The spatial extent of HPF⁺ from energy bounds alone

HPF⁺ lies in the yz plane, with z pointing from P to F and H on the +y side. It has P–H = 1.45 Å, P–F = 1.55 Å and ∠HPF = 97°. Ĥ is the Coulomb Hamiltonian of 12 electrons (12 more are frozen) in 9 orbitals: 6a′² 7a′² 8a′² 2a″² 9a′² 10a′² of Hartree–Fock (RHF) in cc-pVDZ, and the 3 virtual combinations closest to the STO-3G space. Its rounded integrals define a finite-basis problem, not the continuum one. Energies are in mEh, with totals counted from E(RHF) = −440.408 Eh. The Fock levels are 6a′ −1938 (87% on F), 7a′ −1167 (48% on P), 8a′ −1010 (80% on F), 2a″ −974 (92% on F), 9a′ −948 (51% on F), 10a′ −742 (67% on P), 3a″ −250 (92% on P), 11a′ 29 (73% on P) and 12a′ 120 (52% on P). Percentages are uncertified weights of orbitals on atoms and, below, of vectors in excitations i → a of the RHF determinant (only the largest are listed).

ψ is the lowest of 1316 ¹A′ states (in Cs), and A is the spatial extent, Σr² over the 12 active electrons, about the centre of nuclear charge (in a₀²). Operators are projected on these states. Enclose ⟨A⟩ in ψ from the concavity of the lowest energy of Ĥ + λA, using a sharp floor under the second level and these trial states, found anew at each λ in fixed orbitals: configuration interaction truncated by excitation rank. Bounds are rounded outwards. Widths are taken from the printed bounds; other table entries, intermediate steps and diagnostics use unrounded values.

As exceptions, the worked example's bounds on ⟨A⟩, its δ, each λ* and ratios quoted in the text come from the printed numbers. The Ritz bound U is rounded up, and Temple's L down.

Shell by shell, RHF gives 2×4.010 (6a′) + 2×5.425 (7a′) + 2×5.208 (8a′) + 2×4.954 (2a″) + 2×6.501 (9a′) + 2×7.732 (10a′) ≈ 67.66. A's spectrum lies between A₋ = 51.5 and A₊ = 83.1. With ψ as a trial state, the lowest ¹A′ level of Ĥ + λ(A − 67.7) obeys E₀(λ) ≤ E₀(0) + λ(⟨A⟩ − 67.7). So ⟨A⟩ is enclosed by a Ritz bound U ≥ E₀(0) and Temple's L = E − σ²/(β − E) ≤ E₀(±λ), where E and σ are a trial state's mean energy and spread. β is the second level (at λ = 0, 58% 2a″ → 3a″) rounded down, and is proved by an untimed Cholesky factorization after lifting the lowest state. λ is in mEh per a₀².

CISDT (396 functions) has U = −61.9. At λ = 20, L = −76.57 − 63.162²/(203 + 76.57) ≈ −90.9, so ⟨A⟩ ≥ 67.7 + (−90.9 + 61.9)/20 ≈ 66.2. At λ = −20, L = −71.95 − 57.732²/(277 + 71.95) ≈ −81.6, so ⟨A⟩ ≤ 67.7 + (−61.9 + 81.6)/20 ≈ 68.7.
λ | E | σ | β | L | ⟨A⟩
−100 | −333.5 | 70.0 | −9 | −348.6 | ≤ 70.6
−50 | −131.0 | 48.6 | 213 | −137.9 | ≤ 69.3
−20 | −72.0 | 57.7 | 277 | −81.6 | ≤ 68.7
−10 | −63.9 | 60.7 | 285 | −74.5 | ≤ 69.0
−5 | −62.2 | 61.8 | 287 | −73.2 | ≤ 70.0
0 | −62.0 | 62.6 | 285 | −73.3 | –
5 | −63.3 | 63.2 | 270 | −75.3 | ≥ 65.0
10 | −66.2 | 63.4 | 249 | −79.0 | ≥ 65.9
20 | −76.6 | 63.2 | 203 | −90.9 | ≥ 66.2
50 | −145.4 | 61.1 | 36 | −166.0 | ≥ 65.6
100 | −381.1 | 104 | −319 | −556.2 | ≥ 62.7

Summed over excited states, the uncertified curvature −E₀″(0) is χ = 2×1.51²/584 (29% 10a′ → 12a′) + 2×1.64²/711 (23% 7a′ 10a′ → 3a″²) + 2×1.74²/757 (27% 9a′ → 12a′) + 2×2.23²/894 (49% 7a′ → 12a′) + … ≈ 0.0608. If the uncertainty δ = U − L(0) = 11.4 and χ stayed constant, ±λ would give a width of 2δ/λ + χλ, which is least, 2.4, at λ* = √(22.8/0.0608) ≈ 19. Of the actual 2.5, rounding aside, about 50% comes from curvature, 43% from the errors of L and the rest from the error of U.

For each trial space, trying round λ in a range set by λ*, the excitation gap and A's spread, and with the width in units of 0.0752, the distance from RHF's 67.6569 to the uncertified true 67.5817:
trial | dimension | ms each | δ | λ* | best λ tried | lower | upper | width
RHF | 1 | <0.1 | 310 | 100 | 20, −50 | A₋ | 83 | 420
CISD | 106 | 0.9 | 29 | 31 | ±20 | 64.8 | 69.9 | 68
CISDT | 396 | 7 | 11 | 19 | ±20 | 66.2 | 68.7 | 33
CISDTQ | 891 | 61 | 0.61 | 4.5 | ±5 | 67.30 | 67.86 | 7.4
CISDTQ5 | 1216 | 160 | 0.080 | 1.6 | ±2 | 67.47 | 67.69 | 2.9

From CISDT to CISDTQ5, δ shrinks 140-fold and the width 11-fold. Every interval contains the RHF value, 67.657, so the direction of the correlation shift is not decided. Of the uncertified shift, −0.0752, changes of occupation (chiefly 9a′ −0.025, 10a′ −0.038, 3a″ +0.052, 11a′ +0.030 and 12a′ +0.029) supply −0.0527. The other −0.0225 is off-diagonal, A_pq times the density matrix, with its largest terms from 10a′–12a′ (2×1.70×0.0288 ≈ 0.098), 7a′–12a′ (2×2.01×(−0.0122) ≈ −0.049) and 7a′–11a′ (2×0.855×(−0.0126) ≈ −0.022).

Varying P–H, with new orbitals, CISDTQ5 gives:
P–H | RHF value | β − U | δ | λ | lower | upper
1.30 Å | 66.097 | 348 | 0.061 | ±2 | 65.90 | 66.06
1.45 Å | 67.657 | 349 | 0.080 | ±2 | 67.47 | 67.69
1.70 Å | 70.46 | 344 | 0.13 | ±2 | 70.34 | 70.69
2.00 Å | 74.035 | 331 | 0.23 | ±2 | 74.15 | 74.75
2.30 Å | 77.73 | 312 | 0.38 | ±2 | 78.47 | 79.41

So ⟨A⟩ rises at each step from 1.30 Å to 2.30 Å.